Bounds on the spin states of a ligand-bridged ring of ions of spin 1, 1/2 and 1/2, with a hole

The cluster has seven orbitals and nine electrons, with model parameters in eV:
- ion A: orbitals d₁ and d₂ at ε = −1; U = 3, J = 0.5
- ligands L, M and P: orbital p at ε = −3; U = 3
- ions B and C: orbital d₁ at ε = 1; U = 3
Each atom has Σ εᵢnᵢ + U Σ nᵢ↑nᵢ↓, plus Kanamori's (U − 5J/2)nᵢnⱼ − 2J Sᵢ·Sⱼ + J(c†ᵢ↑c†ᵢ↓cⱼ↓cⱼ↑ + h.c.) for each pair of its orbitals. The hopping −t Σσ (c†ᵢσ cⱼσ + h.c.) has t = 0.6 for A(d₁)–L(p), B(d₁)–L(p), B(d₁)–M(p), C(d₁)–M(p), C(d₁)–P(p) and A(d₁)–P(p); t = −0.5 for L(p)–M(p), M(p)–P(p) and P(p)–L(p).

E(S) is this finite model's lowest energy with total spin S, measured from −8.5 eV, the rounded minimum without hopping. Which spin is lowest, and how much of the Hilbert space does a proof need?

Bounds are rounded outwards (lower ones down, upper ones up, after a tiny safety margin that can shift even round values). Unless stated otherwise, differences and percentages come from the printed numbers.

Write n(s) for an atom with n electrons and spin s. The atomic multiplets used below are
- A: 1(1/2) at −1; 2(1) at −0.5; 2(0) at 0.5; 3(1/2) at 3.5
- L, M and P: 1(1/2) at −3; 2(0) at −3
- B and C: 0(0) at 0; 1(1/2) at 1; 2(0) at 5

Sort the states of spin S into classes by the multiplet on each atom, merging classes that differ by a symmetry of the bond pattern. If a state's parts have lengths xₖ, then ⟨H⟩ ≥ Σ fₖxₖ² − 2Σ τₖₗxₖxₗ, where fₖ is class k's atomic energy and τₖₗ, for l < k, is the norm of the hopping between two classes. So this comparison matrix's lowest eigenvalue bounds E(S) from below. H also conserves the parity of the electron count in each of {A(d₁), L(p), B(d₁), M(p), C(d₁), P(p)} and A(d₂), so each parity sector can have its own matrix, and E(S) is at least the least of their bounds. Numerically a lowest state lies in (even, odd) for S = 1/2 and 3/2. There the matrix has 66 classes for S = 1/2 and 47 classes for S = 3/2, of which the table lists the main ones. Hopping within a class lowers f by the amount shown.

class | A L B M C P | f | τ to earlier rows, S = 1/2 | τ to earlier rows, S = 3/2 | x² at the bound, S = 3/2 | true weight
1 | 2(1) 2(0) 1(1/2) 2(0) 0(0) 2(0) | 0 | – | – | 0.279 | 0.351
2 | 1(1/2) 2(0) 1(1/2) 2(0) 1(1/2) 2(0) | 0.5 | – | – | 0.086 | 0.066
3 | 2(0) 2(0) 1(1/2) 2(0) 0(0) 2(0) | 1 | – | no such state | – | –
4 | 2(1) 2(0) 1(1/2) 1(1/2) 1(1/2) 2(0) | 1 | 1.04 to 1 | 1.04 to 1 | 0.161 | 0.187
5 | 2(1) 2(0) 1(1/2) 2(0) 1(1/2) 1(1/2) | 1 | 0.849 to 1, 1.04 to 2, 0.707 to 4, 0.500 within | 0.849 to 1, 1.04 to 2, 0.707 to 4, 0.500 within | 0.316 | 0.289
6 | 2(0) 2(0) 1(1/2) 2(0) 1(1/2) 1(1/2) | 2 | 0.600 to 2, 0.849 to 3, 0.500 within | 0.600 to 2, 0.500 within | 0.010 | 0.005
7 | 2(1) 2(0) 0(0) 2(0) 2(0) 1(1/2) | 4 | 0.600 to 1 | 0.600 to 1 | 0.010 | 0.009
8 | 3(1/2) 2(0) 0(0) 2(0) 1(1/2) 1(1/2) | 4 | 0.600 to 1, 0.600 to 3 | 0.600 to 1 | 0.009 | 0.009
9 | 3(1/2) 2(0) 1(1/2) 2(0) 0(0) 1(1/2) | 4 | 0.600 to 1, 0.600 to 3, 0.500 to 8 | 0.600 to 1, 0.500 to 8 | 0.008 | 0.008
10 | 2(1) 1(1/2) 2(0) 2(0) 1(1/2) 1(1/2) | 5 | 0.600 to 5, 0.849 to 7 | 0.600 to 5, 0.849 to 7 | 0.011 | 0.007
11 | 2(1) 2(0) 1(1/2) 1(1/2) 2(0) 1(1/2) | 5 | 0.849 to 4, 0.600 to 5, 0.849 to 7, 0.500 to 10 | 0.849 to 4, 0.600 to 5, 0.849 to 7, 0.500 to 10 | 0.024 | 0.017
12 | 2(1) 2(0) 2(0) 1(1/2) 1(1/2) 1(1/2) | 5 | 0.600 to 5, 0.500 to 10, 0.500 to 11 | 0.600 to 5, 0.500 to 10, 0.500 to 11 | 0.011 | 0.007
13 | 3(1/2) 1(1/2) 1(1/2) 2(0) 1(1/2) 1(1/2) | 5 | 0.849 to 5, 0.735 to 6, 1.20 to 8 | 0.849 to 5, 0.735 to 6, 0.849 to 8 | 0.014 | 0.007
14 | 3(1/2) 2(0) 1(1/2) 1(1/2) 1(1/2) 1(1/2) | 5 | 0.849 to 4, 0.849 to 8, 0.849 to 9, 0.707 to 13, 0.500 within | 0.849 to 4, 0.849 to 8, 0.849 to 9, 0.707 to 13, 0.500 within | 0.014 | 0.009
the rest | … | … | … | … | 0.047 | 0.029

With their entries unrounded, the whole matrices' lowest eigenvalues are at least −2.191 and −2.117. Next, keep all states below a cut in f. Alone they give an upper bound. Keeping their coupling to the rest, whose own block is replaced by floors from its comparison matrix, gives a lower bound. For S = 3/2 the cuts keep 4, 19, 94, 167 and 212 of 224 states. The last row is a verified diagonalization, and the others took 2.6 s in all.

method | E(1/2) | E(3/2)
classes by charge alone | ≥ −2.338 | ≥ −2.227
classes by multiplet | ≥ −2.264 | ≥ −2.153
classes by multiplet and parity | ≥ −2.191 | ≥ −2.117
cut at 1 eV | [−2.191, 0.001] | [−2.117, 0.001]
cut at 3 eV | [−2.168, −1.296] | [−2.117, −1.362]
cut at 6 eV | [−1.842, −1.636] | [−1.901, −1.715]
cut at 10 eV | [−1.747, −1.733] | [−1.837, −1.828]
cut at 16 eV | [−1.745, −1.744] | [−1.837, −1.836]
all states | [−1.7444, −1.7443] | [−1.8366, −1.8365]

For S = 3/2 the multiplet bound in the sector shown misses the last row's upper end by 0.2805 eV, or 15% of |E(3/2)|, which measures the gain from hopping. Making the true state's couplings between classes all negative accounts for 2% of the unrounded slack; that part is interference around loops of classes. The ground state is a quartet, as the same diagonalization puts the spins not shown at or above −0.16 eV, and the doublet is 92.1 to 92.3 meV higher. Given its upper bound, the rows down to the cut at 10 eV already exclude the other spin shown. Comparing the bounds by multiplet and parity with each other would wrongly favour S = 1/2.

With every hopping scaled, the bound by multiplet and parity and a numerical eigenvector give these brackets.

factor | E(1/2) | E(3/2) | width/|E(3/2)|
0.25 | [−0.160, −0.146] | [−0.159, −0.148] | 7.4%
0.5 | [−0.646, −0.549] | [−0.640, −0.571] | 12%
1.5 | [−4.282, −3.227] | [−4.024, −3.386] | 19%
2 | [−6.754, −4.906] | [−6.242, −5.113] | 22%